A Peierls distortion of the infinite-U Hubbard model on the Lieb lattice at n = 1/3

Spin-½ electrons move on an infinite two-dimensional lattice with sites A, B, C, D, E and F in each cell, and the operators c are projected so that no site is doubly occupied. Each cell's bonds, with the far end's cell offset in brackets, are A–B, A–C, B–D, D–E, D–F, F–A(1,0), D–C(0,1), E–A(1,1). Coordination numbers are 4 for A and D, and 2 for B, C, E and F.

  H = −Σ_bonds t T_ij,

with T_ij = Σ_σ (c†_iσ c_jσ + h.c.) and n_i = n_i↑ + n_i↓. Here t = 1. There are n = 1/3 electrons per site, or 2 per cell, and e is the ground-state energy per site. A static distortion multiplies t by 1 + u on A–B, D–F, D–C(0,1) and E–A(1,1), and by 1 − u on A–C, B–D, D–E and F–A(1,0), at an elastic cost Ku² per site, with |u| ≤ 1. For which K does the minimum of Φ = e(u) + Ku² provably lie at u ≠ 0, and where?

Bounds on e, Φ and |u| are rounded outwards (lower ones down, upper ones up), and the limits on K down. Gaps come from the printed numbers.

Lower bounds come from Anderson's argument. In a symmetry-averaged state equivalent terms have equal means, so one cell of H − μ Σ n_i has the same mean as any cluster operator h with the same total coefficient for each type of term. That mean is at least the lowest level of h over all particle numbers. The equivalent sites are A ~ D and B ~ C ~ E ~ F. At u ≠ 0 only the symmetries that keep the distortion count, so some types split. The coefficients are optimized on the sites B00 D00 E00 F00 C01, and then on A00 B00 D00 E00 F00 A01 C01 A10 A11, there with T_ij and S_i·S_j allowed on further pairs (S_i the spin at i), in 1 s a point. Sites are named by position, so B10 is site B of cell (1,0). Upper bounds are from mean-field states or strips in matrix-product states of bond dimension up to 64. The gap between the two is given relative to the energy 0.6387 that the undistorted trial state gains over uncorrelated sites, filled at random. These have energy 0.

At u = 0, with sites numbered from 1 as listed, the coefficients on five sites, at μ = −0.89, round to
  h = −8(T_12 + T_23 + T_24 + T_25)/4 + 1.78 n_2 + 3.56(n_1 + n_3 + n_4 + n_5)/4.
With 0, 1, 2, … electrons the lowest levels are about 0.00, −2.690, −2.694, −1.38, −0.02, 5.34. The proved minimum gives e ≥ [−2.6942 − 0.89 × 2]/6 = −0.7457. A separate certificate, not shown, has less rounded coefficients, and its own minimum over all particle numbers gives −0.7454.

At u = 0.5, the coefficients on five sites, at μ = −0.87, round to
  h = −6(T_24 + T_25)/2 − 2(T_12 + T_23)/2 + 1.74 n_2 + 0.61(n_1 + n_3)/2 + 2.87(n_4 + n_5)/2.
The levels are about 0.00, −2.964, −2.963, −2.40, −0.80, 5.22. The proved minimum gives e ≥ [−2.9639 − 0.87 × 2]/6 ≥ −0.7840. A separate certificate with less rounded coefficients gives −0.7839.

The table's other lower bounds, including all those on 9 sites, come from separate certificates that are not shown. Unless stated otherwise, what follows uses the better lower bound in each row.
u | lower bound, 5 sites | lower bound, 9 sites | upper bound | gap
0 | −0.7454 | −0.6954 | −0.6387 | 8.9%
0.1 | −0.7468 | −0.6979 | – | –
0.2 | −0.7510 | −0.7051 | −0.6574 | 7.5%
0.3 | −0.7582 | −0.7173 | −0.6782 | 6.1%
0.4 | −0.7690 | −0.7347 | −0.7048 | 4.7%
0.5 | −0.7839 | −0.7573 | −0.7363 | 3.3%
0.6 | −0.8037 | −0.7851 | −0.7718 | 2.1%
0.8 | −0.8606 | −0.8555 | −0.8524 | 0.49%
1 | −0.9429 | −0.9429 | – | –

The lattice distorts if some trial state has Φ below the lower bound at u = 0:
  u = 0.2: −0.6574 is too high
  u = 0.3: −0.6782 is too high
  u = 0.4: (−0.6954 + 0.7048)/0.4² proves it for K < 0.058
  u = 0.5: (−0.6954 + 0.7363)/0.5² proves it for K < 0.163
  u = 0.6: (−0.6954 + 0.7718)/0.6² proves it for K < 0.212
  u = 0.8: (−0.6954 + 0.8524)/0.8² proves it for K < 0.245
So u ≠ 0 for every K < 0.245. The bound from five sites would reach K < 0.167. If the trial energy at u = 0 were exact, the limit would be 0.467.

A symmetry reverses u, and e is concave in u since H is linear in it. So between grid points e lies above the chords of the lower bounds. At K = 0.2 the best trial state has Φ ≤ −0.8524 + 0.2 × 0.8² ≤ −0.7244.
range of u | slope of the chord | Φ is at least | verdict
0 to 0.1 | −0.025 | −0.6962 | excluded
0.1 to 0.2 | −0.072 | −0.6972 | excluded
0.2 to 0.3 | −0.122 | −0.6993 | excluded
0.3 to 0.4 | −0.174 | −0.7027 | excluded
0.4 to 0.5 | −0.226 | −0.7073 | excluded
0.5 to 0.6 | −0.278 | −0.7131 | excluded
0.6 to 0.8 | −0.352 | −0.7275 | possible
0.8 to 1 | −0.437 | −0.7429 | possible
Solving for the crossings, and rounding outwards, leaves 0.73 ≤ |u| ≤ 1.

At K = 0.13, u = 0.8 gives Φ ≤ −0.7692, which leaves 0.77 ≤ |u| ≤ 1. At K = 0.4, u = 0.3 gives Φ ≤ −0.6422, which leaves |u| ≤ 0.6. At K = 1, u = 0 gives Φ ≤ −0.6387, which leaves |u| ≤ 0.28.